Lowest level of a quantum-well structure with 200 meV barriers

In this cross-section the outer rectangles reach to infinity. The inner columns are 4, 8 and 4 nm wide, and the inner rows, from the top, 4, 5 and 8 nm high.

  1    2    3   [4]   5
  6   [7]  [8]  [9] [10]
[11] [12] [13] [14] [15]
 16   17  [18] [19]  20
 21   22   23  [24]  25

Brackets mark the well material, with V = 0 and effective mass m = 0.2. Elsewhere V = 200 meV and m = 0.22. Bound the lowest level E of −∇·c∇ + V in the plane, where c = (38.1/m) meV·nm², and its binding energy below the continuum of the quantum wells. Where is the coarse lower bound's slack?

Bounds, including those on the binding energy, are rounded outwards (lower ones down, upper ones up). Gaps and binding energies come from the printed bounds.

In meV and nm, c = 190.5 in the well and 173.2 outside. Motion along any one column or row costs at least that line's one-dimensional lowest level ε.

line | well widths | ε ≥
column 1, 6, 11, 16, 21 | 5 nm | 37.2
column 2, 7, 12, 17, 22 | 9 nm | 15.3
column 3, 8, 13, 18, 23 | 17 nm | 5.1
column 4, 9, 14, 19, 24 | unbounded | 0
column 5, 10, 15, 20, 25 | 9 nm | 15.3
row 1, 2, 3, 4, 5 | 4 nm | 50.1
row 6, 7, 8, 9, 10 | unbounded | 0
row 11, 12, 13, 14, 15 | unbounded | 0
row 16, 17, 18, 19, 20 | 12 nm | 9.5
row 21, 22, 23, 24, 25 | 4 nm | 50.1

The outermost lines put the continuum's edge between 15.3454 and 15.3455. With ε as the potential along the other axis, and the smaller c throughout, the adiabatic bound is E ≥ 7.7 by columns and 6.9 by rows. Hard walls around a 12×17 nm rectangle give E ≤ 190.5×433π²/41616 ≤ 19.6, too high to show binding.

Hersch's method gives each shared border its own number p, and adds p∫ψ² over that border to the energy on one side and −p∫ψ² on the other, which changes nothing in total. Each rectangle then separates into intervals with these Robin coefficients at their ends (c∂ψ/∂n + pψ = 0), and E is at least the lowest rectangle's level. The table gives each interval's two coefficients and its ground state, with rounded constants and coordinates measured within the rectangle, and adds up the exact levels, each rounded down.

rectangle | x ends: ground state | y ends: ground state | level ≥
1 | (open, −165): exp(0.953x) | (−74, open): exp(−0.427y) | 200 − 157.3 − 31.7 = 11.0
2 | (165, 42): sin(0.420x + 0.42) | (−195, open): exp(−1.13y) | 200 + 30.5 − 219.6 = 10.9
3 | (−42, −74): cosh(0.430x − 0.64) | (−165, open): exp(−0.953y) | 200 − 32.1 − 157.3 = 10.6
4 | (74, 89): cos(0.405x − 0.76) | (−63, open): exp(−0.331y) | 31.2 − 20.9 = 10.3
5 | (−89, open): exp(−0.514x) | (−157, open): exp(−0.907y) | 200 − 45.8 − 142.4 = 11.8
6 | (open, −147): exp(0.849x) | (−105, 74): cosh(0.608(4−y) + 0.87) | 200 − 124.8 − 64.1 = 11.1
7 | (147, −27): sin(0.161x + 0.21) | (−28, 195): sin(0.176(4−y) + 0.17) | 4.9 + 5.9 = 10.8
8 | (27, −3): cos(0.100x − 0.96) | (−21, 165): sin(0.213(4−y) + 0.24) | 1.9 + 8.6 = 10.5
9 | (3, 22): cos(0.171x − 0.092) | (−16, 63): sin(0.159(4−y) + 0.45) | 5.5 + 4.8 = 10.3
10 | (−22, open): exp(−0.115x) | (−11, 157): sin(0.262(4−y) + 0.31) | −2.6 + 13.0 = 10.4
11 | (open, −65): exp(0.341x) | (180, 105): sin(0.416y + 0.41) | −22.2 + 32.9 = 10.7
12 | (65, −41): sinh(0.190x + 0.63) | (103, 28): sin(0.303y + 0.51) | −6.9 + 17.4 = 10.5
13 | (41, 6): cos(0.148x − 0.97) | (13, 21): cos(0.181y − 0.36) | 4.1 + 6.2 = 10.3
14 | (−6, 27): cos(0.142x + 0.22) | (20, 16): cos(0.187y − 0.51) | 3.8 + 6.6 = 10.4
15 | (−27, open): exp(−0.142x) | (122, 11): sin(0.275y + 0.41) | −3.9 + 14.3 = 10.4
16 | (open, −12): exp(0.0693x) | (21, −180): cosh(1.04y + 0.12) | 200 − 0.9 − 187.1 = 12.0
17 | (12, −148): cosh(0.856x + 0.081) | (61, −103): cosh(0.595y + 0.68) | 200 − 127.0 − 61.3 = 11.7
18 | (148, 13): sin(0.204x + 0.26) | (172, −13): sin(0.113y + 0.12) | 7.9 + 2.4 = 10.3
19 | (−13, 133): sin(0.241(4−x) + 0.33) | (70, −20): sinh(0.0584y + 0.16) | 11.0 − 0.7 = 10.3
20 | (−133, open): exp(−0.768x) | (0, −122): cosh(0.704y) | 200 − 102.2 − 86.0 = 11.8
21 | (open, −179): exp(1.03x) | (open, −21): exp(0.121y) | 200 − 185.1 − 2.6 = 12.3
22 | (179, −170): sinh(0.982x + 1.8) | (open, −61): exp(0.352y) | 200 − 166.9 − 21.5 = 11.6
23 | (170, −57): sinh(0.327x + 0.35) | (open, −172): exp(0.993y) | 200 − 18.6 − 170.9 = 10.5
24 | (57, 181): sin(0.436(4−x) + 0.43) | (open, −70): exp(0.367y) | 36.1 − 25.8 = 10.3
25 | (−181, open): exp(−1.05x) | (open, 0): 1 | 200 − 189.2 = 10.8

Hence E ≥ 10.3, set by rectangles 4, 9, 13, 18, 19 and 24. Subdividing tightens this. Each row below uses the optimal p on its grid for the lower bound, and Rayleigh–Ritz with piecewise biquadratic functions for the upper one. Those end in exponential tails.

parts per inner side | per open side | numbers p | lower | upper | gap/binding | time
1 | 1 | 40 | 10.45 | 11.81 | 31% | 9 ms
2 | 2 | 180 | 10.75 | 11.02 | 6.1% | 40 ms
4 | 4 | 760 | 10.880 | 10.951 | 1.6% | 0.1 s
8 | 8 | 3120 | 10.925 | 10.943 | 0.41% | 0.7 s
16 | 17 | 13284 | 10.9376 | 10.9422 | 0.10% | 7.4 s

It binds by 4.4032 to 4.4079 meV (the table divides by the first), where the adiabatic bound allows 7.7 and the certificate 5.1.

With undivided rectangles, the best p makes all 25 levels equal, and their Lagrange multipliers act as probabilities. On the best trial state the 25 inequalities have a total slack of 10.9422 − 10.45 ≈ 0.49. The shares, uncertified, are:

rectangle | multiplier | trial probability | slack
13 | 28.0% | 29.6% | 8.7%
18 | 18.9% | 19.0% | 6.3%
14 | 13.3% | 13.8% | 11.9%
8 | 8.8% | 9.5% | 2.6%
19 | 7.3% | 6.9% | 6.7%
15 | 7.6% | 6.5% | 9.1%
9 | 5.8% | 5.9% | 4.0%
10 | 4.7% | 3.9% | 1.8%
12 | 2.6% | 2.3% | 3.6%
7 | 1.0% | 0.9% | 0.5%
4 | 0.8% | 0.5% | 3.1%
20 | 0.2% | 0.3% | 20.2%
3 | 0.2% | 0.2% | 5.6%
17 | 0.1% | 0.2% | 7.9%
5 | 0.1% | 0.1% | 4.1%
24 | 0.2% | 0.1% | 0.6%
23 | 0.1% | 0.1% | 1.5%
6 | <0.1% | <0.1% | 0.7%
the other seven together | 0.3% | 0.2% | 1.1%